Lower bounds from smaller clusters, for p π⁺ K⁻ π⁻

Four point charges move in continuous three-dimensional space, with H = Σ pᵢ²/2mᵢ + Σᵢ<ⱼ qᵢqⱼ/rᵢⱼ and ħ = 1. Particles 1 to 4 are p, K⁻, π⁺, π⁻, with charges +1, −1, +1, −1 and masses 8.88, 4.672, 1.321, 1.321 in muon masses, so that energies are in muonic hartree. Only Coulomb forces act, and nothing decays. E is the bottom of the spectrum, at zero total momentum. Labels such as 12 name groups of particles. Bound E by splitting H.

Bounds are rounded outwards (lower ones down, upper ones up), with each ν in the sums over pairs rounded down. Gaps, and percentages of them, come from the printed numbers.

If H is split into pieces, E is at least the sum of their ground energies. An attraction −g/r with kinetic energy νk²/2, where the momentum k is conjugate to the separation, has the ground energy −g²/(2ν). An isolated pair has ν = 1/mᵢ + 1/mⱼ:
attracting pairs | g | ν | energy alone
12 | 1 | 1/8.88 + 1/4.672 | −1.531
14 | 1 | 1/8.88 + 1/1.321 | −0.5750
23 | 1 | 1/4.672 + 1/1.321 | −0.5149
34 | 1 | 1/1.321 + 1/1.321 | −0.3303

Drop the repulsions (13, 24) and divide each particle's kinetic energy equally among its attractions. Rounded down, the pairs get ν₁₂ = 0.1633; ν₁₄ = 0.4348; ν₂₃ = 0.4855; ν₃₄ = 0.7570, so E ≥ −½[1/0.1633 + 1/0.4348 + 1/0.4855 + 1/0.7570] ≥ −5.9022. Better, particle 1 gives all to 12; 2 gives all to 12; 3 gives 0.67 to 23 and 0.33 to 34; 4 gives 0.67 to 14 and 0.33 to 34. Then ν₁₂ = 0.3266; ν₁₄ = ν₂₃ = 0.5071; ν₃₄ = 0.4996, and E ≥ −½[1/0.3266 + 2 × 1/0.5071 + 1/0.4996] ≥ −4.5038.

At zero total momentum p₁ can be eliminated, and any combination Σcₙpₙ with cⱼ − cᵢ = 1 (and c₁ = 0) is conjugate to the separation of i and j. A semidefinite program picks
k₁₂ = p₂ + 0.492p₃ + 0.293p₄, ν₁₂ = 0.314
k₁₄ = 0.07p₂ + 0.257p₃ + p₄, ν₁₄ = 0.641
k₂₃ = −0.112p₂ + 0.888p₃ + 0.172p₄, ν₂₃ = 0.669
k₃₄ = −0.03p₂ − 0.526p₃ + 0.474p₄, ν₃₄ = 0.803
To three decimals, Σνk² is 0.326p₂² + 0.868p₃² + 0.868p₄² + 0.224p₂·p₃ + 0.225p₂·p₄ + 0.224p₃·p₄, and twice the kinetic energy is 0.327p₂² + 0.87p₃² + 0.87p₄² + 0.225p₂·p₃ + 0.225p₂·p₄ + 0.225p₃·p₄. Unrounded, the latter minus the former is positive semidefinite. So E ≥ −½[1/0.314 + 1/0.641 + 1/0.669 + 1/0.803] ≥ −3.7425.

A triple can also keep part of a repulsion. Each takes a positive part of the kinetic form, which fixes its three ν (rounded here, with their shares of the isolated values; the rest of each is spent in triples that lack that pair). Its energy is at least inf (hφ)/φ for its Hamiltonian h and any φ > 0 (Barta). Here log φ is a polynomial of 255 terms in compactified distances, and Bernstein expansions verify the infimum. With optimized shares:
124: potential −0.51/r₁₂ − 0.83/r₁₄ + 0.79/r₂₄, with ν₁₂ = 0.1660 (51%), ν₁₄ = 0.4361 (50%), ν₂₄ = 0.2407 (25%). Its pair 14 alone would have −0.7898, and the triple is above −0.79924.
123: potential −0.49/r₁₂ − 0.81/r₂₃ + 0.81/r₁₃, with ν₁₂ = 0.1604 (49%), ν₂₃ = 0.4383 (45%), ν₁₃ = 0.1207 (14%). Its pair 23 alone would have −0.7485, and the triple is above −0.75428.
234: potential −0.19/r₂₃ − 0.55/r₃₄ + 0.21/r₂₄, with ν₂₃ = 0.3533 (36%), ν₃₄ = 0.8090 (53%), ν₂₄ = 0.1037 (11%). Its pair 34 alone would have −0.1870, and the triple is above −0.18847.
134: potential −0.17/r₁₄ − 0.45/r₃₄ + 0.19/r₁₃, with ν₁₄ = 0.2855 (33%), ν₃₄ = 0.6554 (43%), ν₁₃ = 0.0910 (10%). Its pair 34 alone would have −0.1545, and the triple is above −0.15552.
So E ≥ −0.79924 − 0.75428 − 0.18847 − 0.15552 ≥ −1.8976.

Alternatively, keep all six forces. At each distance R of its nuclei, a hydrogen molecule's electrons lie above the clamped curve W(R), which includes 1/R and is bounded below separately. Let −ε(s) be the resulting lower bound on the nuclear motion sk²/2 + W, so that ε(0) = 1.1746. Let 2 and 4 play the molecule's electrons, with an inverse mass of at least a = 0.214, and keep only the relative motion of 1 and 3, whose inverse masses, rounded down, add up to ν = 0.8696. Scaling gives s = ν/a ≥ 4, and E ≥ −ε/a = −1.0118/0.214 ≥ −4.7281. Better, give a share θ of the whole potential to this molecule, with a = 0.214, and the rest to a second, of opposite charges, in which 1 and 3 play the electrons, with inverse mass b = 0.1126. What is left lets the nuclei vibrate with s = (0.8696 − 2b)/a ≥ 3 and (0.971 − 2a)/b ≥ 4.8. So E ≥ −1.0118θ²/a − 1.0118(1 − θ)²/b, whose maximum, near θ = 0.655, is at least −3.0980. The value ε = 1.0118 isn't set by the well, but is all that is proved about W beyond R = 170.

From above, the separately calculated fragments 12 + 34 give E ≤ −1.8609, which 200 correlated Gaussians don't improve. Relative to that energy:
pieces | E ≥ | gap | seconds
pairs, equal shares | −5.9022 | 217% | –
pairs, tuned shares | −4.5038 | 142% | –
pairs, mixed momenta | −3.7425 | 101% | 0.05
triples | −1.8976 | 2.0% | 91
one hydrogen molecule | −4.7281 | 154% | –
two hydrogen molecules | −3.0980 | 66% | –
Thus −1.8976 ≤ E ≤ −1.8609, from the row for triples. Triples close 98% of the gap that pairs leave.

The rest is uncertified. The triples' own trial energies add up to −1.8798, so up to about 49% of their gap comes from bounding them, and the rest from the splitting. With the repulsions dropped, the best triples would give about −3.66. The last column is the loss, relative to |E|, of the best splitting without that triple and its copies.
triple | loss without it
124 | 22%
123 | 22%
234 | 4.0%
134 | 3.4%